Two-sided bounds on the ionization energies of nitromethane

Nitromethane, CH₃NO₂, has the SMILES C[N+](=O)[O-], whose order numbers its heavy atoms. The conformer taken has these (x, y, z) in Å: C1 (0, −0.01, 0.66), N2 (0, −0.01, −0.84), O3 (−1.09, 0, −1.40), O4 (1.09, 0.01, −1.40), H on C1 (0, 1.04, 0.97), H on C1 (−0.91, −0.51, 1.00), H on C1 (0.91, −0.51, 1.00). Ĥ is the Coulomb Hamiltonian of 20 electrons (12 more are frozen) in 12 orbitals: 7a² 8a² 9a² 10a² 11a² 12a² 13a² 14a² 15a² 16a² of Hartree–Fock (RHF) in cc-pVDZ, and the lowest 2 of the 7 virtual combinations closest to the STO-3G space. Its rounded integrals define a finite-basis problem, not the continuum one. Energies are in eV, with totals counted from E(RHF) = −243.679 Eh. The Fock levels are 7a −29.88 (38% on C1), 8a −23.56, 9a −20.39 (28% on N2), 10a −19.88 (44% on N2), 11a −19.80, 12a −16.97 (46% on C1), 13a −16.29 (40% on C1), 14a −13.28 (49% on O3), 15a −13.25 (41% on O4), 16a −12.15, 17a 3.97 (46% on N2) and 18a 11.96 (58% on C1). Percentages are uncertified weights of orbitals on atoms and, below, of vectors in excitations i → a of the RHF determinant (only the largest are listed).

ψ is the lowest of 1716 ¹A states (in C₁). Bound the vertical ionization energies I₁ ≤ I₂ ≤ …, counted within each symmetry, to ²A states of CH₃NO₂⁺ in the same orbitals, with trial spaces of up to n + 1 holes and n particles (1h, 2h1p, …) and sharp floors under higher levels. Bounds are rounded outwards. Widths are taken from the printed bounds; other table entries, intermediate steps and diagnostics use unrounded values.

As exceptions, the intervals for I + ε and comparisons between bounds come from the printed numbers. In the tables, the Ritz value θ₁ is an upper bound, and so is rounded up.

A converged Temple bound fixes ψ's energy at −1.7543. Counted from there, Ritz values θ_j are upper bounds on I_j. Let W be the Gram matrix of their residuals, with W₁₁ = σ₁². Let β_m be level m + 1, rounded down after an untimed diagonalization and proved by a Cholesky factorization, so that I_(m+1) ≥ β_m. If θ_m < β_m, the eigenvalues of the m×m matrix θ_j δ_jk − W_jk/√((β_m − θ_j)(β_m − θ_k)) are lower bounds on I₁ to I_m (Lehmann; Temple for m = 1).

²A has 8580 states, beginning with 74% 16a hole, 69% 14a hole, 80% 15a hole and 62% 13a hole, and β₁ = 11.08, β₂ = 11.20 and β₃ = 14.20. The bare 16a hole has θ = 12.148 + 1.754, and 43% of its variance is from 2h1p terms; its largest part is 21% 10a 16a → 17a. 
space | size | ms | θ₁ | σ₁ | I₁ ≥ (m = 1) | I₁ ≥ (m = 2) | I₁ ≥ (m = 3) | I₂ without β₁ | I₃ without β₂
1h | 10 | 330 | 13.91 | 8.48 | – | – | – | ≤ 15.01 | ≤ 15.04
2h1p | 210 | 330 | 12.33 | 6.74 | – | – | −20.84 | [−16.70, 12.58] | [−11.85, 12.76]
3h2p | 1650 | 1800 | 11.12 | 2.08 | – | −841 | 9.01 | [9.17, 11.20] | [9.75, 11.31]
4h3p | 5280 | 47000 | 11.07 | 1.01 | −40.78 | −1.73 | 10.69 | [10.75, 11.11] | [10.83, 11.22]
At 4h3p, m = 3 is 140 times as tight as Temple.

The best bounds, including those from β, compare with Koopmans' theorem (ε is the Fock level, as rounded) as follows, for the distinct tabulated levels enclosed to within 2 eV:
state | largest part | I | width/I | Koopmans' −ε | I + ε
1 ²A | 74% 16a hole | [10.69, 11.07] | 3.5% | 12.15 | [−1.46, −1.08]
2 ²A | 69% 14a hole | [11.08, 11.11] | 0.27% | 13.28 | [−2.20, −2.17]
3 ²A | 80% 15a hole | [11.20, 11.22] | 0.18% | 13.25 | [−2.05, −2.03]

So 2 ²A lies at least 0.09 eV below 3 ²A, against Koopmans' order.